Forces and potentials from energy bounds for ¹Σ⁺ and ³Σ⁺ in LiHeH₂⁵⁺ (line with spacings R, 3R/2 and R, R = 1.25 bohr)

Two electrons move in the continuum around fixed nuclei: He, H(1), Li and H(2) lie on a line in that order, with spacings R, 3R/2 and R, where R = 1.25. In atomic units Ĥ = h₁ + h₂ + 1/r₁₂, with h = −∇²/2 − 2/r_He − 1/r_H(1) − 3/r_Li − 1/r_H(2). Energies omit the nuclear repulsion, 2/1.25 + 3/1.25 + 3/1.875 + 1/3.125 + 6/3.125 + 2/4.375 ≈ 8.297. The point group is C∞v, of whose rotations about the z axis only multiples of 45° are used to sort the states. In each of the sectors ¹Σ⁺ (totally symmetric) and ³Σ⁺, the levels are E₀ ≤ E₁ ≤ …, with each multiplet counted once. What does an enclosure of E₀ prove about the exact state?

Bounds are rounded outwards (lower ones and ρ down, upper ones up), and the factor 2λ + 2c − s is rounded up. Relative widths come from the printed numbers.

Certified lower bounds on the levels of h include −6.480 (1σ), −4.161 (2σ), −3.334 (3σ) and −2.989 (4σ). Their sums bound the levels of Ĥ, as the repulsion is positive. Bazley's projection, 1/r₁₂ ≥ (Q r₁₂ Q)⁻¹ with Q spanned by the pairs of 26 orbitals, restores part of it:

sector | some low configurations without repulsion | Bazley's E₀ ≥ | Bazley's E₁ ≥
¹Σ⁺ | (1σ)² −12.960, 1σ 2σ −10.641, 1σ 3σ −9.814 | −11.385 | −10.264
³Σ⁺ | 1σ 2σ −10.641, 1σ 3σ −9.814, 1σ 4σ −9.469 | −10.269 | −9.205

A normalized ψ of K correlated Gaussians has λ = ⟨Ĥ⟩ and r = (Ĥ − λ)ψ. Even with half its kinetic energy, h is certified to stay above −13. So with T the electrons' kinetic energy and any s > 0, Ĥ + c ≥ (T + s)/2 for c = 26 + s/2. Given ρ ≤ E₁ and μ ≥ ⟨r|(Ĥ + c)⁻¹|r⟩, the weighted Temple inequality bounds λ − E₀ by ε = μ(ρ + c)/(ρ − λ). Where Bazley's bound on E₀ is closer, ε is the distance to that. The part χ of ψ orthogonal to the exact state lies above ρ and has ⟨χ|Ĥ − E₀|χ⟩ ≤ ε, so ‖χ‖² ≤ b = ε/(ρ − λ) and ⟨χ|T|χ⟩ ≤ τ = 2ε + (2λ + 2c − s)b. By hydrogen's inequality ⟨χ|1/r|χ⟩ ≤ ‖χ‖‖∇χ‖, its 1/r₁₂ is at most √(bτ), and its Σ1/r over both electrons twice that. For an operator A ≥ 0, √⟨A⟩ obeys the triangle inequality, so the exact mean lies between the two values (√⟨ψ|A|ψ⟩ ± √⟨χ|A|χ⟩)², once the larger is divided by 1 − b. Each step is rounded outwards, with μ covering the rounding of λ, and each ± has one more unit in its last digit for the rounding of the root before it.

¹Σ⁺ has ρ = −10.264, s = 5 and c = 28.5. Some smaller bases give:

K | λ | μ | ε | b | τ | √(T in ψ) ± √τ | exact T
32 | −11.2372 | 0.00157 | 0.0295 | 0.0304 | 0.957 | 2.697 ± 0.980 | [2, 14]
64 | −11.23779 | 0.000213 | 0.00399 | 0.00410 | 0.130 | 2.697 ± 0.362 | [5.4, 9.4]
128 | −11.237864 | 1.89×10⁻⁵ | 0.000354 | 0.000364 | 0.0115 | 2.697 ± 0.109 | [6.6, 7.9]

At K = 256 (55 s), λ = −11.2378706 and μ = 1.71×10⁻⁶. Rounding up, ε = 0.0000321, b = 0.0000321/0.9738706 = 3.30×10⁻⁵, τ = 2·0.0000321 + 29.53·3.30×10⁻⁵ = 0.00104 and √(bτ) = 0.000186.

A | mean in ψ | its root ± √(bound in χ) | exact mean | relative width
T | 7.27369 | 2.6970 ± 0.0324 | [7.10, 7.45] | 4.8%
1/r₁₂ | 1.56134 | 1.2495 ± 0.0138 | [1.526, 1.596] | 4.5%
Σ1/r_He | 0.64281 | 0.8018 ± 0.0194 | [0.612, 0.675] | 9.8%
Σ1/r_H(1) | 1.07577 | 1.0372 ± 0.0194 | [1.035, 1.117] | 7.6%
Σ1/r_Li | 5.36074 | 2.3153 ± 0.0194 | [5.27, 5.46] | 3.5%
Σ1/r_H(2) | 1.62930 | 1.2764 ± 0.0194 | [1.580, 1.680] | 6.1%

³Σ⁺ has ρ = −9.205, s = 5 and c = 28.5. Some smaller bases give:

K | λ | μ | ε | b | τ | √(T in ψ) ± √τ | exact T
32 | −10.2588 | 0.00389 | 0.0102 | 0.00968 | 0.326 | 2.525 ± 0.572 | [3.8, 9.7]
64 | −10.26040 | 0.000535 | 0.00860 | 0.00815 | 0.274 | 2.525 ± 0.525 | [4.0, 9.4]
128 | −10.260603 | 4.55×10⁻⁵ | 0.000832 | 0.000789 | 0.0266 | 2.525 ± 0.165 | [5.5, 7.3]

At K = 256 (51 s), λ = −10.2606195 and μ = 4.79×10⁻⁶. Rounding up, ε = 0.0000876, b = 0.0000876/1.0556195 = 8.30×10⁻⁵, τ = 2·0.0000876 + 31.48·8.30×10⁻⁵ = 0.00279 and √(bτ) = 0.000482.

A | mean in ψ | its root ± √(bound in χ) | exact mean | relative width
T | 6.37497 | 2.5249 ± 0.0530 | [6.11, 6.65] | 8.5%
1/r₁₂ | 0.36295 | 0.6025 ± 0.0221 | [0.336, 0.391] | 15%
Σ1/r_He | 2.14243 | 1.4637 ± 0.0312 | [2.05, 2.24] | 8.9%
Σ1/r_H(1) | 1.55648 | 1.2476 ± 0.0312 | [1.47, 1.64] | 11%
Σ1/r_Li | 3.36322 | 1.8339 ± 0.0312 | [3.24, 3.48] | 7.1%
Σ1/r_H(2) | 1.06753 | 1.0332 ± 0.0312 | [1.00, 1.14] | 13%

The total energy E is E₀ ∈ [λ − ε, λ] plus the centres' own [8.2971, 8.2972]. The virial theorem gives the force on a uniform stretch, −R dE/dR = E + ⟨T⟩:

state | E | E + ⟨T⟩ | dE/dR | the frame tends to
¹Σ⁺ | [−2.9409, −2.9406] | [4.1591, 4.5094] | [−3.61, −3.32] | expand
³Σ⁺ | [−1.9637, −1.9634] | [4.1463, 4.6866] | [−3.75, −3.31] | expand

The exact means are ordered as follows.
T: ³Σ⁺ < ¹Σ⁺
1/r₁₂: ³Σ⁺ < ¹Σ⁺
Σ1/r_He: ¹Σ⁺ < ³Σ⁺
Σ1/r_H(1): ¹Σ⁺ < ³Σ⁺
Σ1/r_Li: ³Σ⁺ < ¹Σ⁺
Σ1/r_H(2): ³Σ⁺ < ¹Σ⁺